Electron capture from hydrogen (n = 2) into N⁶⁺ (n = 10)

An electron in ℝ³ has H = −½Δ − 7/r_A − 1/r_B in atomic units, with A and B fixed R apart. In ξ = (r_A+r_B)/R and η = (r_B−r_A)/R, the level 10lσ of NH⁷⁺ has axial angular momentum m = 0, one node in ξ and 8 nodes in η, and 11mσ has one more in η (the names are those of the united atom). How close do their energies E come for 30 ≤ R ≤ 50?

Bounds are rounded outwards (lower ones down, upper ones up). Percentages and the tables' bounds on the gap come from the printed numbers.

A's n = 10 parabolic state with n₁ = 1, n₂ = 8 has E ≈ −0.2450 − 1/R − 15/R² − 9750/(49R³), and B's n = 2 state with n₂ = 0 has E ≈ −1/8 − 7/R + 21/R² − 42/R³. To order 1/R these uncertified curves meet at 6/(3/25) = 50.0, and with all their terms at 42.1. Their combinations have 8 + 0 = 8 or 9 nodes in η.

With E = −2p²/R², 2r_Ar_B(H−E) is the sum of X = −∂(ξ²−1)∂ + p²(ξ²−1) − 8Rξ on ξ > 1 and Y = −∂(1−η²)∂ + p²(1−η²) − 6Rη on |η| < 1. Both levels use X's second eigenvalue α, with Y's ninth or tenth β. Those never coincide, so 10lσ and 11mσ can't cross. As α + β grows with p and vanishes at a level, the level is above a trial energy exactly when α + β > 0 there. On Laguerre and Legendre series, X and Y are diagonal plus a sum of squares. Dropping the squares beyond a cut gives exact floors under α and β, and zeroing the coefficients beyond it gives ceilings.
At R = 42.01 and p = 15.753, 10lσ has α ≤ −272.51 and β ≤ 272.46, so α + β ≤ −0.05, and 11mσ has α ≥ −272.52 and β ≥ 272.56, so α + β ≥ 0.04. In Y, 248.2(1−η²) − 252.1η crests at η = −0.51 with the value 312.2, 39.7 above 10lσ's β ≈ 272.5, so the electron has to tunnel from B to A.

At 42.01, cuts at N Laguerre and L Legendre terms give:
N | L | 10lσ | 11mσ | apart by at least | time
3 | 19 | [−0.525, −0.279] | [−0.404, −0.253] | overlap | 20 ms
3 | 21 | [−0.382, −0.279] | [−0.348, −0.267] | overlap | 20 ms
4 | 24 | [−0.2877, −0.2811] | [−0.2823, −0.2792] | overlap | 20 ms
4 | 27 | [−0.2823, −0.2812] | [−0.2819, −0.2810] | overlap | 30 ms
5 | 30 | [−0.281339, −0.281326] | [−0.281148, −0.281135] | 0.000178 | 30 ms
6 | 30 | [−0.281329, −0.281327] | [−0.281138, −0.281136] | 0.000189 | 30 ms

From 30 to 50 the two trade places. The last column has each one's probability (uncertified) of being on B's side of the crest in Y's potential.
R | 10lσ | 11mσ | gap ≤ | on B
30 | [−0.340, −0.339] | [−0.309, −0.308] | 0.032 | 0.97, 0.10
41.8 | [−0.28200, −0.28199] | [−0.28150, −0.28149] | 0.00051 | 0.95, 0.05
41.95 | [−0.28150, −0.28149] | [−0.28127, −0.28126] | 0.00024 | 0.76, 0.24
42.01 | [−0.2813279, −0.2813278] | [−0.2811364, −0.2811363] | 0.000192 | 0.46, 0.54
42.05 | [−0.28125, −0.28124] | [−0.28103, −0.28102] | 0.00023 | 0.26, 0.74
42.2 | [−0.28101, −0.28100] | [−0.28055, −0.28054] | 0.00047 | 0.04, 0.96
50 | [−0.274, −0.273] | [−0.258, −0.257] | 0.017 | <0.01, >0.99

A table says nothing between its rows, but the product RE falls as R grows, by the virial theorem. So on a stretch [x, y] the gap is at least (y × 11mσ's floor at y − x × 10lσ's ceiling at x)/y. For instance,
on [47.4, 50], (47.4×0.275 − 50×0.258)/50 ≥ 0.00270;
on [45.7, 47.4], (45.7×0.276 − 47.4×0.265)/47.4 ≥ 0.00110;
on [44.5, 45.7], (44.5×0.2782 − 45.7×0.2693)/45.7 ≥ 0.00159;
on [42.017, 42.034], (42.017×0.28131 − 42.034×0.28108)/42.034 ≥ 0.000116;
on [42.001, 42.017], (42.001×0.281349 − 42.017×0.281119)/42.017 ≥ 0.000122;
on [41.984, 42.001], (41.984×0.281393 − 42.001×0.281159)/42.001 ≥ 0.000120;
on [30.5, 34.3], (30.5×0.336 − 34.3×0.296)/34.3 ≥ 0.00277;
on [30, 30.5], (30×0.339 − 30.5×0.308)/30.5 ≥ 0.0254.
34 stretches prove a gap of at least 0.000100, 58 stretches (1.6 s) prove 0.000175, and 105 stretches (3.0 s) prove 0.000188. So the least gap is in [0.000188, 0.000192], which fixes it to 2.1%; its top end is 0.15% of hydrogen's n = 2 binding energy.

The slopes of the two series differ by 6/R² − 72/R³ − 471/R⁴ = 0.00228 at R = 42.0. With that, Landau–Zener theory (no bound) gives even odds of capture in one passage at the radial speed π(0.000192)²/(2 ln 2 × 0.00228) = 3.7×10⁻⁵.